Seven s and d bosons between the U(5), O(6) and SU(3) limits: the lowest L = 0 level

In the interacting boson model of a nucleus, seven bosons occupy one s and five d states. With n_d the number of d bosons, d̃_m = (−1)^m d_(−m) and T_k = [d† × d̃] coupled to rank k,
H = 55 n_d − Q·Q, Q = d†s + s†d̃ − 0.2 (√7/2) T₂,
in units of the quadrupole strength. Bound E, the lowest energy with angular momentum L = 0.

After allowing for any numerical error, bounds are rounded outwards (lower ones down, upper ones up), and gaps come from the printed numbers. In the pair matrices, diagonal elements are rounded down, and the others away from zero.

Q = 0.8 Q′ + 0.2 Q″ mixes generators of O(6) and SU(3), so Q·Q = 0.8 Q′·Q′ + 0.2 Q″·Q″ − 0.28 T₂·T₂. In the labels σ of O(6) and τ of O(5), Q′·Q′ = σ(σ + 4) − τ(τ + 3), while Q″·Q″ = C/2 − 3L(L + 1)/8 with the SU(3) Casimir C = λ² + μ² + λμ + 3λ + 3μ, and T₂·T₂ = [4n_d(n_d + 5) − 4τ(τ + 3) + L(L + 1)]/14. So at L = 0, H = f − 0.8 σ(σ + 4) − 0.1 C, with f = 55.4 n_d + 0.08 n_d² + 0.72 τ(τ + 3), and E is at least the sum of the parts' minima. This L allows τ = 0, 3, 6 with n_d = τ, τ + 2, …, and f is least at n_d = 0, τ = 0. With σ ≤ 7 and C ≤ 14·17 (at λ = 14, μ = 0), E ≥ 0 − 61.6 − 23.8 ≥ −85.40. The first two parts both conserve τ, and together are tridiagonal in n_d, since σ(σ + 4) = 7·11 − P†P with P = d̃·d̃ − s². At τ = 0 the diagonal is (−28, 73.52, 188.48, 316.88) and the off-diagonal −0.8·(√420, √560, √324), with no eigenvalue below −30.63. Next, τ = 3 has none below 126.50 and τ = 6 none below 312.56. So E ≥ −30.63 − 23.8 ≥ −54.43.

H is also a sum over 21 pairs, once one-body terms are shared among 6 partners. On the pair states (s², d²) of spin 0, (sd, d²) of spin 2 and d² of spin 4, the pair Hamiltonian, rounded so that its lowest eigenvalues can only fall, is [−1.6667, −4.4722; −4.4722, 17.8366], [6.155, 0.7484; 0.7484, 18.0066] and 17.9366, with lowest eigenvalues ≥ −2.6433, 6.1079 and 17.9366. So E ≥ 21·(−2.6433) ≥ −55.51. Fixing ⟨L·L⟩ = 0 gives −45.48. That optimum is no state, since its unrounded moments give ⟨T₃·T₃⟩ ≈ −0.42.

Squares of one-body operators can't be negative, so they can be subtracted from H first, as can any multiple of L·L, which vanishes in this sector. The best choice, rounded, is O₁†·O₁ + 8.971 T₃·T₃ + 1.2474 L·L, with O₁ = −0.238 d†s + 1.978 s†d̃ + 0.172 (√7/2) T₂. The pair matrices become [−1.7611, −2.3669; −2.3669, 49.818], [−1.8627, 0.1885; 0.1885, 3.1569] and −1.8691, with lowest eigenvalues ≥ −1.8695, −1.8698 and −1.8691. So E ≥ 21·(−1.8698) ≥ −39.27. Unrounded, the bound is −39.26. Reoptimized, it falls to −42.04 without the squares of rank 2 and −39.27 without T₃·T₃, while any other one kind can be left out to these digits.

The lowest L = 0 states of the three symmetry limits, and diagonalization (72 states), give upper bounds. The relaxations' moments are uncertified.
source | bound on E | ⟨n_d⟩ | ⟨n_d²⟩ | ⟨Q·Q⟩
U(5) vibrator | ≤ −34.99 | 0 | 0 | 35.00
O(6) γ-soft rotor | ≤ 66.94 | 2.63 | 9.00 | 77.44
SU(3) rotor | ≤ 165.61 | 4.31 | 20.36 | 71.32
diagonalization | ≤ −39.23 | 0.08 | 0.17 | 43.85
with squares (40 ms) | ≥ −39.26 | 0.09 | 0.18 | 43.96
pairs and L·L (30 ms) | ≥ −45.48 | 0.17 | 1.19 | 54.82
So −39.26 ≤ E ≤ −39.23, with the lower bound from the unrounded squares, which aren't printed. Relative to the quadrupole energy 43.85, the gaps are 105% for the separate Casimirs, 35% for the tridiagonal bound, 14% for pairs with ⟨L·L⟩ fixed and 0.068% with squares.

Two lower bounds and the upper bound, for even L up to 8:
L | tridiagonal | with squares | E ≤
0 | −54.43 | −39.26 | −39.23
2 | −4.93 | −28.43 | 7.94
4 | 48.83 | −2.92 | 59.50
6 | 106.69 | 39.37 | 115.24
8 | 168.50 | 99.26 | 174.97
E(2) − E(0) lies between 34.30 and 47.20, and the ratio [E(4) − E(0)]/[E(2) − E(0)] between 1.86 and 2.88, which excludes a rigid rotor's 10/3.